Lower bounds from smaller clusters, for charges (−3, +4, +3, −3) of masses (10, 5, 1, 1)

Four point charges move in continuous three-dimensional space, with H = Σ pᵢ²/2mᵢ + Σᵢ<ⱼ qᵢqⱼ/rᵢⱼ and ħ = 1. Particles 1 to 4 have charges −3, +4, +3, −3 and masses 10, 5, 1, 1. E is the bottom of the spectrum, at zero total momentum. Labels such as 12 name groups of particles. Bound E by splitting H.

Bounds are rounded outwards (lower ones down, upper ones up). Gaps, and percentages of them, come from the printed numbers.

If H is split into pieces, E is at least the sum of their ground energies. An attraction −g/r with kinetic energy νk²/2, where the momentum k is conjugate to the separation, has the ground energy −g²/(2ν). An isolated pair has ν = 1/mᵢ + 1/mⱼ:
attracting pairs | g | ν | energy alone
12 | 12 | 0.3 | −240
13 | 9 | 1.1 | −36.82
24 | 12 | 1.2 | −60
34 | 9 | 2 | −20.25

Drop the repulsions (14, 23) and divide each particle's kinetic energy equally among its attractions. Rounded down, the pairs get ν₁₂ = 0.15; ν₁₃ = 0.55; ν₂₄ = 0.6; ν₃₄ = 1, so E ≥ −½[144/0.15 + 81/0.55 + 144/0.6 + 81/1] ≥ −714.14. Better, particle 1 gives all to 12; 2 gives all to 12; 3 gives 0.6 to 13 and 0.4 to 34; 4 gives 0.8 to 24 and 0.2 to 34. Then ν₁₂ = 0.3; ν₁₃ = ν₃₄ = 0.6; ν₂₄ = 0.8, and E ≥ −½[144/0.3 + 2 × 81/0.6 + 144/0.8] = −465.00.

At zero total momentum p₁ can be eliminated, and any combination Σcₙpₙ with cⱼ − cᵢ = 1 (and c₁ = 0) is conjugate to the separation of i and j. A semidefinite program picks
k₁₂ = p₂ + 0.313p₃ + 0.472p₄, ν₁₂ = 0.296
k₁₃ = 0.027p₂ + p₃ + 0.174p₄, ν₁₃ = 0.757
k₂₄ = −0.054p₂ + 0.174p₃ + 0.946p₄, ν₂₄ = 0.925
k₃₄ = 0.009p₂ − 0.555p₃ + 0.445p₄, ν₃₄ = 0.923
To three decimals, Σνk² is 0.299p₂² + 1.098p₃² + 1.099p₄² + 0.2p₂·p₃ + 0.199p₂·p₄ + 0.199p₃·p₄, and twice the kinetic energy is 0.3p₂² + 1.1p₃² + 1.1p₄² + 0.2p₂·p₃ + 0.2p₂·p₄ + 0.2p₃·p₄. Unrounded, the latter minus the former is positive semidefinite. So E ≥ −½[144/0.296 + 81/0.757 + 144/0.925 + 81/0.923] ≥ −418.47.

A triple can also keep part of a repulsion. Each takes a positive part of the kinetic form, which fixes its three ν (rounded here, with their shares of the isolated values; the rest of each is spent in triples that lack that pair). Its energy is at least inf (hφ)/φ for its Hamiltonian h and any φ > 0 (Barta). Here log φ is a polynomial of 255 terms in compactified distances, and Bernstein expansions verify the infimum. With optimized shares:
123: potential −6/r₁₂ − 9/r₁₃ + 8.76/r₂₃, with ν₁₂ = 0.1500 (50%), ν₁₃ = 0.3524 (32%), ν₂₃ = 0.2538 (21%). Its pair 12 alone would have −120.0, and the triple is above −121.004.
124: potential −6/r₁₂ − 9.12/r₂₄ + 9/r₁₄, with ν₁₂ = 0.1500 (50%), ν₂₄ = 0.3587 (30%), ν₁₄ = 0.1638 (15%). Its pair 12 alone would have −120.0, and the triple is above −120.629.
234: potential −2.88/r₂₄ − 9/r₃₄ + 3.24/r₂₃, with ν₂₄ = 0.6242 (52%), ν₃₄ = 1.9983 (99.92%), ν₂₃ = 0.5926 (49%). Its pair 34 alone would have −20.27, and the triple is above −20.397.
No attraction goes to 134. So E ≥ −121.004 − 120.629 − 20.397 ≥ −262.03.

From above, the separately calculated fragments 12 + 34 give E ≤ −260.25, which 200 correlated Gaussians don't improve. Relative to that energy:
pieces | E ≥ | gap | seconds
pairs, equal shares | −714.14 | 174% | –
pairs, tuned shares | −465.00 | 79% | –
pairs, mixed momenta | −418.47 | 61% | 0.04
triples | −262.03 | 0.68% | 75
Thus −262.03 ≤ E ≤ −260.25, from the row for triples. Triples close 99% of the gap that pairs leave.

The rest is uncertified. The triples' own trial energies add up to −260.31, so up to about 97% of their gap comes from bounding them, and the rest from the splitting. With the repulsions dropped, the best triples would give about −412. The last column is the loss, relative to |E|, of the best splitting without that triple and its copies.
triple | loss without it
123 | 13%
124 | 19%
234 | 3.5%